Building the Kantorovich potential of three electrons on 8 sites of a square lattice

A finite lattice model has three electrons, at most one per site. The sites are A (2,0), B (0,1), C (1,1), D (2,1), E (1,2), F (2,2), G (1,3), H (2,3):

      A
  B C D
    E F
    G H

The screened pair energy 120 exp(−r/2)/r is rounded to w = 73, 42, 22, 18, 10, 9, 8 at squared distances r² = 1, 2, 4, 5, 8, 9, 10. The mean occupations are ρ = A 0.6, B 0.2, C 0.4, D 0.4, E 0.4, F 0.6, G 0.2, H 0.2. A plan is a mixture of configurations (lists of occupied sites) with these means, and V is the least mean repulsion of any plan. No quantum state with these occupations has less.

The pair energies are
   B  C  D  E  F  G  H
A 18 42 73 18 22  8  9
B    73 22 42 18 18 10
C       73 73 42 22 18
D          42 73 18 22
E             73 73 42
F                42 73
G                   73

Given any potential u on the sites, call a configuration's repulsion minus its sum of u its net energy. If c is the lowest of the 56 net energies, averaging gives V ≥ c + Σ u_i ρ_i. Start from the Fermi–Amaldi potential, 2/3 of Σ_{j≠i} w_ij ρ_j, rounded: u = A 49, B 55, C 88, D 97, E 88, F 77, G 62, H 66. The lowest is BDH, with c = 54 − 55 − 97 − 66 = −164, so V ≥ −164 + 221.4 = 57.4.

If every lowest configuration has at most k electrons in a set S, but ρ(S) > k, raising u on S by δ gains δ(ρ(S) − k), until a fuller configuration ties. Each step scans many sets for an S with a large gain. It lists the configurations that are lowest, then one that ties with them soonest and its present net energy.
1. S = ACEF has ρ = 2 but gets none from BDH. ACH has 2 there, at 69 − 49 − 88 − 66 = −134, so δ = 30/2 = 15. Now u = (64, 55, 103, 97, 103, 92, 62, 66), c = −164, V ≥ 87.4.
2. S = F has ρ = 0.6 but gets none from ACH, AEH, BDH. ABF has 1 there, at 58 − 64 − 55 − 92 = −153, so δ = 11. Now u = (64, 55, 103, 97, 103, 103, 62, 66), c = −164, V ≥ 94.
3. S = DEF has ρ = 1.4 but gets at most 1 from ABF, ACF, ACH, AEH, BDH. DEH has 2 there, at 106 − 97 − 103 − 66 = −160, so δ = 4. Now u = (64, 55, 103, 101, 107, 107, 62, 66), c = −168, V ≥ 95.6.
4. S = ABCDEG has ρ = 2.2 but gets 2 from ABF, ACF, AEH, BDH, DEH. BDG has 3 there, at 58 − 55 − 101 − 62 = −160, so δ = 8. Now u = (72, 63, 111, 109, 115, 107, 70, 66), c = −184, V ≥ 97.2.
5. S = ADEFG has ρ = 2.2 but gets at most 2 from ABF, ACF, AEH, BDG, BDH, DEH. AEF has 3 there, at 113 − 72 − 115 − 107 = −181, so δ = 3. Now u = (75, 63, 111, 112, 118, 110, 73, 66), c = −190, V ≥ 97.8.

The lowest configurations can now be mixed into ρ, and such a plan attains the bound:
probability | configuration | repulsion | sum of u
0.4 | ACF | 42 + 22 + 42 = 106 | 296
0.2 | AEF | 18 + 22 + 73 = 113 | 303
0.2 | BDG | 22 + 18 + 18 = 58 | 248
0.2 | DEH | 42 + 22 + 42 = 106 | 296
Hence V = 0.4·106 + 0.2·113 + 0.2·58 + 0.2·106 = 97.8, which is 68 below the mean field, Σ_{i<j} w_ij ρ_i ρ_j = 165.8. Relative to that 68, the gap was 59% initially, 15% after step 1, 3.2% after step 3 and 0.88% after step 4.